Three proposed lower bounds for 8 electrons (4 up, 4 down) in a 3D trap

In the 3D continuum and in oscillator units, 8 electrons (4 up, 4 down) have H = Σ (pᵢ² + rᵢ²)/2 + Σ 3/(4rᵢⱼ), with 28 pairs. E is the lowest energy.
Test these claims.
(a) Use 1/r ≥ 3/(2·2.5) − r²/(2·2.5³). Each electron's 7 partners reduce its spring constant by 5.25/2.5³, and the terms rᵢ·rⱼ average to zero, so E ≥ 18·√(1 − 5.25/2.5³) + 31.5/2.5.
(b) The ground state without repulsion, at 18, has a mean rᵢⱼ² of 33/7. By Jensen's inequality E ≥ 18 + 21/√(33/7).
(c) The oscillator shells give at least 18, and by convexity the classical potential energy is at least 31.5/6^(1/3), so E ≥ 18 + 31.5/6^(1/3).

Final and intermediate bounds are rounded outwards (lower ones down, upper ones up) unless marked otherwise, with their coefficients rounded in the safe direction. The gap comes from the printed bounds.

1. A determinant. Fill the unit oscillator's orbitals, labelled by Cartesian quanta: (0,0,0) (1,0,0) (0,1,0) (0,0,1) for both spins. The pair distribution follows from the form factors ⟨a|e^(ik·r)|b⟩, quoted without e^(−x/2), where x = k²/2. Each mode contributes the Laguerre polynomial Lₙ(y) on the diagonal, and the squared modulus (m!/n!)y^(n−m)[Lₘ^(n−m)(y)]² between m < n quanta, with y half the square of that component of k. The squared form factors between different orbitals average to x/3 for (0,0,0)(1,0,0), (0,0,0)(0,1,0), (0,0,0)(0,0,1); x²/15 for (1,0,0)(0,1,0), (1,0,0)(0,0,1), (0,1,0)(0,0,1).
Averaged over directions, the square of the diagonal form factors' sum is 64 − 32x + 4x².
Exchange removes the sum of all squared moduli, 4 + x² (each spin).
Halving the rest, Σ⟨e^(ik·rᵢⱼ)⟩ = (28 − 16x + x²)e^(−x). By Fourier transformation, xʲe^(−x) adds to ⟨rˢ⟩ the Gaussian's value times (−s/2)(1 − s/2)…(j − 1 − s/2).
In Σ⟨1/rᵢⱼ⟩ the powers of x count as 1, 1/2, 3/4 times √(2/π), which gives (28 − 8 + 3/4)·√(2/π) ≤ 16.557.
No particle can lose a quantum, so the centre of mass is in its ground state, and the relative motion has the oscillator energy 6 + 21/2 = 33/2, half of it kinetic.

2. The upper bound. Stretching only the relative coordinates by t gives ⟨H⟩ ≤ 3/2 + 33/(4t²) + 33t²/4 + 12.418/t. At t = 1.17, E ≤ 29.44.

3. A bound that holds. 1/r is convex in r², so 1/r ≥ 3/(2d) − r²/(2d³) for any d > 0, which leaves a solvable oscillator. The sum of rᵢⱼ² is the particle number times the sum of squared distances from the centre of mass, so only the relative modes soften, to a frequency Ω. Here Ω² = 1 − 6/d³ and the constant is 31.5/d. Filling shells, the relative modes give at least (33/2)Ω. At and near the optimized d:
d = 2.2: Ω = √(1 − 6/2.2³) ≥ 0.6606 and E ≥ 3/2 + (33/2)·0.6606 + 31.5/2.2 ≥ 26.71
d = 2.5: Ω = √(1 − 6/2.5³) ≥ 0.7848 and E ≥ 3/2 + (33/2)·0.7848 + 31.5/2.5 ≥ 27.04
d = 3.1: Ω = √(1 − 6/3.1³) ≥ 0.8936 and E ≥ 3/2 + (33/2)·0.8936 + 31.5/3.1 ≥ 26.40

4. The claims.
(a) comes to about 27.27, which the bounds here don't decide. The argument fails. Σ rᵢ·rⱼ over pairs can be as low as −Σ rᵢ²/2, which replaces 7 by 8 for the relative modes.
(b) comes to about 27.67, which the bounds here don't decide. The argument fails. Jensen's inequality needs the mean rᵢⱼ² of the interacting state, which is free to expand.
(c) comes to 35.33 (rounded down), and is false: the trial state lies at least 5.89 below it. Both numbers use the whole trap.

Result: 27.04 ≤ E ≤ 29.44. The gap is 21.0% of the trial energy's rise above the free level, 29.44 − 18 = 11.44.